Stretching zero-point energy of HCuCl⁻

Consider the 2 bonds of HCuCl⁻, leaving out all other motion: 1 is Cu–Cl (2.202 Å, a = 1.62 Å⁻¹); 2 is Cu–H (1.523 Å, a = 1.56 Å⁻¹). With Δrᵢ a bond's extension and aᵢ its Morse parameter, let xᵢ = aᵢΔrᵢ ∈ ℝ, pᵢ = −i∂/∂xᵢ and yᵢ = 1 − exp(−xᵢ). Wilson's kinetic matrix and B3LYP/def2-TZVPPD force constants, rounded and without couplings under 0.4%, give symmetric matrices g and f. In cm⁻¹, H = p·gp + y·fy, with

p·gp = 1.97p₁² + 41.4p₂² − 1.4p₁p₂,
y·fy = 11900y₁² + 18400y₂² + 2000y₁y₂.

Bound its lowest eigenvalue E. All claims are about this model, not about experiment.

Bounds, including any figure marked "at least" or "at most", are rounded outwards (lower ones down, upper ones up); within lower bounds, ε and d·η/2 are rounded up, and the bonds' energies down. The percentages below come from the printed numbers.

Uncoupled, each bond would be a Morse oscillator with energy √(gᵢᵢfᵢᵢ) − gᵢᵢ/4, in all 152.619 + 862.439 = 1015.058. Since |2gᵢⱼpᵢpⱼ| ≤ ε(gᵢᵢpᵢ² + gⱼⱼpⱼ²) for ε = |gᵢⱼ|/√(gᵢᵢgⱼⱼ), and likewise for f, paying for the cross terms leaves the shares (0.922, 0.922) of the gᵢᵢ and (0.932, 0.932) of the fᵢᵢ. So E ≥ 141.47 + 799.52 = 940.99, and with one quantum in bond 1 the next level is at least 1221.22.

Completing a square with any vector field F(x) gives p·gp ≥ div F − F·g⁻¹F. Take F = N(y − η) for a matrix N with diagonal d, so that div F = Σdᵢ(1 − yᵢ), and put η = f⁻¹d/2. What remains is a quadratic form, and

E ≥ tr N − d·η/2 whenever f − Nᵀg⁻¹N ⪰ 0.

For N = diag(150.9, 868.6) that matrix has the pivots 271, 2.05, and E ≥ 1019.5 − 10.48. The choice N = √(gf) makes the matrix vanish. Its trace is half the sum of the harmonic frequencies 304.8, 1744.2, which before their rounding is at least 1024.5276. It has d = (151.94, 872.58) and η = (0.00441, 0.0235), whose unrounded values give d·η/2 ≤ 10.5758. A rounded version that passes the test exactly is N = [151.94, −10.65; 32.28, 872.58], which gives 1013.944.

From above, take the product of exp(−bᵢ(1 − mᵢ)xᵢ + bᵢyᵢ), with b = (77.72, 21.08) and means ⟨y⟩ = m = (0.00446, 0.0235). Its energy is 502.31 (kinetic) + 502.39 (variances) + 10.61 (m·fm). Ritz's method multiplies it by polynomials in y. Each distance below is to the best opposite bound, 1013.955390 or 1013.955477, relative to the anharmonic correction 10.5758.

method | bound | distance | time
N diagonal | ≥ 1009.02 | 47% | 20 ms
N full (4 entries) | ≥ 1013.9518 | 0.035% | 2 ms
degree 0 (1 function) | ≤ 1015.4 | 14% | 10 ms
degree 2 (6 functions) | ≤ 1013.984 | 0.27% | 10 ms
degree 4 (15 functions) | ≤ 1013.95568 | 0.0027% | 10 ms
degree 6 (28 functions) | ≤ 1013.955477 | 0.00082% | 10 ms

Temple's inequality, with the variance 0.01778 at degree 6 and the next level's bound 1221.22, gives E ≥ 1013.955390. That beats the full N. So 1013.955390 ≤ E ≤ 1013.955477 for HCuCl⁻, and the uncoupled value is too high by at least 1.1.

Relative to the diagonal, bonds 1 and 2 are coupled by −0.078 in g and 0.068 in f, and their y's have correlation −0.052 in the Ritz state. Ignoring it costs at most 5.0 from below (N diagonal) and at most 1.5 from above (a product).

For other masses, recalculate the full N, and the Ritz value at degree 6 with b and m adapted to the new g. A deuteron on bond 2 makes g₂₂ = 21.06 and 768.1459 ≤ E ≤ 768.1509.

Gaps and ratios use the printed bounds unless stated. Intermediate decimals and uncertified values are each rounded from full precision. The final lower bound is from Temple's inequality. The rounded N that is printed proves less.